Stability against breakup of a biexciton with hole mass 1 and electron masses 5 and 3 in a plane

Four point charges move in a continuous plane, with H = Σ pᵢ²/2mᵢ + Σᵢ<ⱼ qᵢqⱼ/rᵢⱼ and ħ = 1. Particles 1 to 4 have charges −1, −1, +1, +1 and masses 5, 3, 1, 1. E is the bottom of the spectrum, at zero total momentum, with identical particles symmetric in space. Labels such as 13 name groups of particles. Is there a bound state, and by how much?

All bounds are rounded outwards (lower ones down, upper ones up), with T and the required −V rounded up. Percentages come from the printed numbers and, except the first trial function's, are rounded down.

By the HVZ theorem the continuum starts at the lowest breakup into two fragments. A trial energy proves binding only against lower bounds on those. A fragment with no attraction counts as 0, and a pair with attraction −g/r and ν = 1/mᵢ + 1/mⱼ has −2g²/ν. Triples are bounded below by a verified local energy (Barta) or by their pairs. Upper bounds come from Gaussians or from their own breakups. Rounded outwards:
13, 14: g = 1, ν = 1.2, energy [−1.6667, −1.6666]
23, 24: g = 1, ν = 4/3, energy −1.5
123, 124: [−1.8659, −1.8509], at least 11% below its pair 13
134: [−1.8700, −1.8573], at least 11% below its pair 13
234: [−1.6876, −1.6706], at least 11% below its pair 23

The breakups, up to symmetry, are:
fragments | their charges | energy
13 + 24 | 0, 0 | [−3.1667, −3.1666]
134 + 2 | +1, −1 | [−1.8700, −1.8573]
123 + 4 | −1, +1 | [−1.8659, −1.8509]
234 + 1 | +1, −1 | [−1.6876, −1.6706]
12 + 34 | −2, +2 | 0
The lowest is 13 + 24.

A first trial function is exp(−Σ aᵢⱼrᵢⱼ²), with a₁₃ = a₁₄ = 0.48, a₂₃ = a₂₄ = 0.37 and the rest zero. Its kinetic energy is Σaν ≈ (2 × 0.48 × 1.2 + 2 × 0.37 × 4/3) ≈ 2.14. Each ⟨1/r⟩ is √(2π/Ω), where Ω is the pair's resistance in a network of conductances aᵢⱼ: Ω₁₂ = 2.393, Ω₁₃ = Ω₁₄ = 1.630, Ω₂₃ = Ω₂₄ = 1.940, Ω₃₄ = 2.353. The potential energy is 1.620 − 2 × 1.963 − 2 × 1.800 + 1.634 ≈ −4.27. The total, about −2.13, is 33% short of −3.1667.

Sums of such Gaussians, symmetrized and with every aᵢⱼ locally optimized as a random search adds terms, under a growing cap on their widths, give in ball arithmetic the upper bounds U. Margins are relative, and rounded down.
Gaussians | U | margin below −3.1667 | seconds
1 | −2.56 | −19.2% | 0.03
3 | −3.16 | −0.212% | 0.08
8 | −3.46 | 9.26% | 0.2
20 | −3.5358 | 11.6% | 0.8
60 | −3.5509 | 12.1% | 2.1
200 | −3.5522 | 12.1% | 8.9

U first passes −3.1667 with eight Gaussians. The system is bound, by at least 0.385. A separate splitting of H into triples gives E ≥ −4.301, so the binding energy is at most 1.14.

In the last trial state (⟨1/r⟩ is rounded so as to raise the energy, and ⟨r⟩ is uncertified):
pairs | qᵢqⱼ | ⟨1/r⟩ | ⟨r⟩ | ⟨r⟩ of the pair alone
12 | +1 | 1.4696 | 0.961 | –
13, 14 | −1 | 2.6054 | 0.789 | 0.600
23, 24 | −1 | 2.3940 | 0.836 | 0.667
34 | +1 | 1.4249 | 1.10 | –
Its potential energy is thus V ≤ −7.1043, and its kinetic energy is found to be T ≤ 1.7944/m₁ + 1.4541/m₂ + 1.3544/m₃ + 1.3544/m₄. For other masses the same state, best dilated, gives E ≤ −V²/(4T). That proves binding if it's below each breakup whose fragments don't have opposite charges, since a 1/r tail binds any that do. For example:
change | T | E ≤ | those breakups ≥ | verdict
m₁ × 0.8 | 3.6421 | −3.464 | −3.100 (13 + 24) | bound
m₁ × 1.25 | 3.4807 | −3.625 | −3.225 (13 + 24) | bound
m₂ × 0.8 | 3.6736 | −3.434 | −3.079 (13 + 24) | bound
m₂ × 1.25 | 3.4555 | −3.651 | −3.246 (13 + 24) | bound
m₃ × 0.8 | 3.8910 | −3.242 | −2.930 (14 + 23) | bound
m₃ × 1.25 | 3.2815 | −3.845 | −3.500 (13 + 24) | bound
m₃ and m₄ × 0.8 | 4.2296 | −2.983 | −2.643 (13 + 24) | bound
m₃ and m₄ × 1.25 | 3.0107 | −4.190 | −3.765 (13 + 24) | bound
At the original masses it's enough that −V ≥ 6.7081 > √(4 × 3.5524 × 3.1667). The repulsions add up to at most 2.895 and can only raise thresholds, so they could all be 13% stronger.